Six impenetrable particles of unequal masses

Point particles of masses 3, 3, 1, 3, 3 and 3 keep that order in a hard box of length 1. H = −Σ(1/mᵢ)∂ᵢ², and ψ vanishes at every contact, so this is a billiard in a 6-simplex. Bound its ground energy E, in units of π².

Bounds are rounded outwards (lower ones down, upper ones up). Percentages come from the printed bounds.

Equal masses m are free fermions with E = 91/m, and adding mass lowers E, so 91/3 ≤ E ≤ 91.

Let s₀, …, s₆ be the gaps. Their product φ is positive, and its local energy Hφ/φ, whose minimum is a lower bound (Barta), is 2/(3s₀s₁) + 2/(3s₁s₂) + 2/(s₂s₃) + 2/(3s₃s₄) + 2/(3s₄s₅) + 2/(3s₅s₆). Apply AM–GM with the weights (6, 3, 8, 4, 4, 6)/31. The resulting monomial is least at s = (6, 9, 11, 12, 8, 10, 6)/62, so π²E ≥ 8×31³/(6¹²·8¹⁶·9¹²·10¹⁰·11¹¹·12²⁰·18¹²)^(1/31), or E ≥ 23.54.

Dropping the kinetic energy of every (k + 1)-th particle turns it into a wall that may stand anywhere. A block between walls costs e/length², and by Hölder the blocks together cost at least (Σ∛e)³. Unequal blocks are triangles and tetrahedra, certified by finite elements. Their e and all cube roots are rounded down.

k | frozen particles | blocks' masses and e | cost
1 | 1, 3, 5 | (3) 1/3; (3) 1/3; (3) 1/3 | (0.693 + 0.693 + 0.693)³ ≥ 8.985
1 | 2, 4, 6 | (3) 1/3; (1) 1; (3) 1/3 | (0.693 + 1 + 0.693)³ ≥ 13.58
2 | 1, 4 | (3, 1) 3.111; (3, 3) 5/3 | (1.459 + 1.185)³ ≥ 18.48
2 | 2, 5 | (3) 1/3; (1, 3) 3.111; (3) 1/3 | (0.693 + 1.459 + 0.693)³ ≥ 23.02
2 | 3, 6 | (3, 3) 5/3; (3, 3) 5/3 | (1.185 + 1.185)³ ≥ 13.31
3 | 1, 5 | (3, 1, 3) 7.028; (3) 1/3 | (1.915 + 0.693)³ ≥ 17.73
3 | 2, 6 | (3) 1/3; (1, 3, 3) 7.330 | (0.693 + 1.942)³ ≥ 18.29
3 | 3 | (3, 3) 5/3; (3, 3, 3) 14/3 | (1.185 + 1.671)³ ≥ 23.29
3 | 4 | (3, 3, 1) 7.330; (3, 3) 5/3 | (1.942 + 1.185)³ ≥ 30.57

Each particle moves in k of its k + 1 rows, so E ≥ 8.985 + 13.58 ≥ 22.56, E ≥ (18.48 + 23.02 + 13.31)/2 ≥ 27.40 and E ≥ (17.73 + 18.29 + 23.29 + 30.57)/3 ≥ 29.96. From above, try Πsᵃ, with a power a for each gap.

gap | adjacent Σ1/m | a | Σ(1/m)/(2a − 1) | mean s
s₀ | 1/3 | 1 | 1/3 | 3/24.5 = 0.122
s₁ | 1/3 + 1/3 = 2/3 | 5/4 | 4/9 | 3.5/24.5 = 0.143
s₂ | 1/3 + 1 = 4/3 | 3/2 | 2/3 | 4/24.5 = 0.163
s₃ | 1 + 1/3 = 4/3 | 3/2 | 2/3 | 4/24.5 = 0.163
s₄ | 1/3 + 1/3 = 2/3 | 5/4 | 4/9 | 3.5/24.5 = 0.143
s₅ | 1/3 + 1/3 = 2/3 | 5/4 | 4/9 | 3.5/24.5 = 0.143
s₆ | 1/3 | 1 | 1/3 | 3/24.5 = 0.122

With Σ(2a + 1) = 24.5 and the fourth column's sum, Dirichlet's integral gives π²E ≤ 23.5×22.5×(10/3)/4. A polynomial factor improves on it:

degree | terms | E ≤ | excess over 30.57 | time
0 | 1 | 44.65 | 46% | 8 ms
1 | 7 | 43.99 | 44% | 8 ms
2 | 28 | 40.42 | 32% | 10 ms
3 | 84 | 39.41 | 29% | 20 ms

So 30.57 ≤ E ≤ 39.41, where the lower bound is the cost of freezing particle 4, since each row is a bound by itself. The last trial state has the mean gaps (0.113, 0.141, 0.177, 0.177, 0.141, 0.139, 0.112).